Weighted clusters for the SU(3) Heisenberg model on a partly triangle-decorated hexaboride net, J = (1, 1, 0.4)

SU(3) spins, each with three colours, sit on the infinite hexaboride net with an extra site joined to both ends of each bond of one kind. Its 3D cell has nine sites (A1 to A6, B1 to B3), and A6(1,0,0) is A6 shifted by (1,0,0) cells. Each cell's 21 bonds form three symmetry classes:
class 1, J₁ = 1: A1–A2, A1–A3, A1–A4, A1–A5, A2–A3, A2–A5, A2–A6, A3–A4, A3–A6, A4–A5, A4–A6, A5–A6 (original bonds, making octahedra)
class 2, J₂ = 1: A1–A6(1,0,0), A2–A4(0,0,1), A3–A5(0,1,0) (original bonds, making dimers)
class 3, J₃ = 0.4: A1–B3(1,0,0), A2–B1, A3–B2, A4–B1(0,0,−1), A5–B2(0,−1,0), A6–B3 (making three-site paths)
H = Σ J Pᵢⱼ counts each bond once. Pᵢⱼ swaps two sites' colours. Bound the ground-state energy per site, e.

Bounds are rounded outwards (lower ones down, upper ones up). Unless stated otherwise, gaps and percentages come from the printed numbers.

Let p₁, p₂, p₃ be the means of ⟨P⟩ over each class. Then e = (4/3)p₁ + (1/3)p₂ + (4/15)p₃. The contents of Young diagrams with at most three rows show 4p₁ + p₂ ≥ −2 on a five-arm star (A1, A2, A3, A4, A5, A6(1,0,0)) and 4p₁ + p₂ + p₃ ≥ −2 on a six-arm star (A1, A2, A3, A4, A5, A6(1,0,0), B3(1,0,0)). Multiplying by 1/15 and 4/15 and summing gives e ≥ −0.6667.

Any state bounds e from above. These repeat a unit along the given cell vectors, perhaps with commuting or disjoint gates on top, so that interval arithmetic can evaluate them on the infinite lattice.
optimized unit | repeated by | e ≤
18 unentangled spins | (1,1,0) (1,0,1) (0,1,1) | 10⁻⁶
two 9-site clusters | (1,1,0) (1,0,1) (0,1,1) | −0.4879
three 9-site clusters joined by nine 3-site gates | (1,1,−1) (1,0,1) (0,1,1) | −0.5000

For Anderson's cluster bound, spread one cell's total couplings, 12 for p₁, 3 for p₂ and 2.4 for p₃, over the matching terms in a cluster, to make an operator W. Averaged over its symmetry copies, ⟨W⟩ = 9e in the ground state, so e ≥ λ/9 for its lowest eigenvalue λ. The weights can be tuned, and other terms added with weights that cancel over equivalent places, since neither changes that average. These are five of 23 clusters tried with tuned weights, each the best trade-off of bound and simplicity in its size range, except IV, picked as a weaker contrast:
I, a triangle with three of its eight neighbours: A1, A6(1,0,0), B3(1,0,0), A2, A3, A5
II, A1 with its six neighbours and one further site: A1, A6(1,0,0), B3(1,0,0), A2, A3, A4, A5, A6
III, A1 with its six neighbours and two further sites: A1, A6(1,0,0), B3(1,0,0), A2, A3, A4, A5, A6, A1(−1,0,0)
IV, a class-1 triangle with six of its nine neighbours: A1, A2, A5, B1, B2(0,−1,0), B3(1,0,0), A3(0,−1,0), A4(0,0,1), A6(1,0,0)
V, A1 with its six neighbours and four further sites: A1, A2, A3, A5, A4, A6(1,0,0), B3(1,0,0), A6, B1(0,0,−1), A2(0,0,−1), B1

The table has certified lower bounds on e, with the number of free weights in brackets. The gap is from a row's best bound to the best trial state's energy, relative to 1.1444, that state's depth below the infinite-temperature energy 29/45.
cluster | sites | bonds by class | equal weights | tuned weights | added pair terms | added three-site terms | gap | seconds
I | 6 | 5+1+2 | −0.9244 | −0.8041 (3) | −0.7779 (5) | −0.7242 (9) | 20% | 0.2
II | 8 | 12+1+2 | −0.9510 | −0.6519 (3) | −0.6519 (4) | −0.6516 (8) | 13% | 0.7
III | 9 | 12+2+2 | −0.8409 | −0.6469 (4) | −0.6394 (7) | −0.6252 (17) | 11% | 2
IV | 9 | 3+3+6 | −1.3429 | −1.1930 (1) | none free | none free | 61% | 0.5
V | 11 | 12+2+5 | −0.7999 | −0.6418 (12) | −0.6269 (33) | not run | 11% | 14
On III, tuned weights close 57% of the gap from −0.8409, added pair terms 2.2% and added three-site terms 4.2%. The 8 sites of II beat the 9 of IV by 0.5414.

Number the sites of V from 1 to 11. Each row's terms share its weight evenly.
for | terms | equal weight | mean in a ground state of that W | tuned weight
p₁ | 1–2 | 1 | −0.108 | 1.473
p₁ | 1–3, 1–4 | 2 | −0.269 | 2.402
p₁ | 1–5 | 1 | −0.054 | 2.948
p₁ | 2–3, 2–4 | 2 | −0.463 | 0.483
p₁ | 2–8 | 1 | −0.699 | 0.163
p₁ | 3–5, 4–5 | 2 | −0.259 | 2.847
p₁ | 3–8, 4–8 | 2 | −0.489 | 0.143
p₁ | 5–8 | 1 | −0.115 | 1.541
p₂ | 1–6 | 1.5 | −0.679 | 1.448
p₂ | 5–10 | 1.5 | −0.681 | 1.552
p₃ | 1–7 | 0.48 | −0.350 | 0.996
p₃ | 2–11 | 0.48 | 0.006 | 0.222
p₃ | 5–9 | 0.48 | −0.377 | 1.189
p₃ | 6–7 | 0.48 | −0.909 | −0.015
p₃ | 9–10 | 0.48 | −0.920 | 0.008
Equal weights let p₁ be −0.699 on 2–8 but −0.054 on the equivalent 1–5. Tuning gives these two terms the weights 0.16 and 2.9, and both means become −0.358 in a mixture of the tuned W's lowest states. For the Young diagrams [7,2,2], [5,3,3], [4,4,3], [6,3,2], [5,4,2], W's lowest levels are −5.7764, −5.7759, −5.7759, −5.7316, −5.7213, and no other sector goes below the least of them. With these rounded weights, interval Cholesky factorization proves W ≥ −5.7764, so e ≥ −0.6419. The table's −0.6418 comes from a separate certificate, with the weights tuned to seven decimals.

That optimum still tells apart operators that the lattice makes equivalent. Added terms equalize the sets (a), (b) and (c) in turn, each the best of up to four tried, using nine of the 21 further free weights.
set | added terms | mean just before its turn | weight
(a) | P on 2–9 | −0.048 | −0.234
(a) | P on 5–11 | 0.182 | 0.499
(a) | P on 7–8 | −0.168 | −0.265
(b) | P on 1–10 | 0.698 | 0.069
(b) | P on 2–6 | 0.572 | −0.073
(b) | P on 3–6, 4–6 | 0.252 | 0.001
(b) | P on 3–10, 4–10 | 0.230 | −0.077
(b) | P on 5–6 | 0.665 | 0.162
(b) | P on 8–10 | 0.470 | −0.082
(c) | P on 1–8 | 0.939 | −0.418
(c) | P on 2–5 | 0.950 | −0.258
(c) | P on 3–4 | 1.000 | 0.676
The 15 earlier weights are now 1.287, 2.542, 2.9, 0.277, 0.058, 3.415, −0.073, 1.594, 1.302, 1.698, 0.989, 0.078, 1.281, 0.017, 0.035. With this rounding, W ≥ −5.6498, so e ≥ −0.6278, a gain of 0.0141. With unrounded weights, the three steps bring 47%, 30% and 22% of the gain (99% in all, owing to rounding). The table's −0.6269 comes from a separate certificate, with all 33 free weights tuned to seven decimals.

The best lower bound is the table's entry for III with added three-site terms, whose certificate isn't printed. So −0.6252 ≤ e ≤ −0.5000, which is 0.5000 to 0.6252 below the unentangled state's 0. Diagonalizing 9 sites with periods (1,0,0) (0,1,0) (0,0,1) gives an uncertified −0.3034, which the upper bound rules out for the infinite lattice.
uncertified mean | optimum of cluster III | best trial state | difference × coefficient in e
p₁ | −0.3600 | −0.4440 | −0.1120
p₂ | −0.2728 | 0.2410 | 0.1713
p₃ | −0.2035 | 0.0437 | 0.0659
The last column adds up to 0.1252, which is cluster III's gap.

Retuning cluster III, without added terms, at other values of J₂ gives these bounds, beside its uncertified means:
J₂ | e ≥ | p₁ | p₂ | p₃
0.25 | −0.6289 | −0.45 | 0.18 | −0.18
0.5 | −0.6209 | −0.43 | 0.01 | −0.19
0.75 | −0.6268 | −0.40 | −0.15 | −0.21
1.25 | −0.6845 | −0.29 | −0.55 | −0.25
1.5 | −0.7364 | −0.24 | −0.69 | −0.26
2 | −0.8675 | −0.17 | −0.85 | −0.29
Used as a trial state at another J₂, the original ground state has energy e + ((1/3)p₂)(J₂ − 1), which can't be below that row's bound. Since e ≤ −0.5000, J₂ = 0.25 gives p₂ ≤ (−0.6289 + 0.5000)/(−0.25) ≤ 0.516.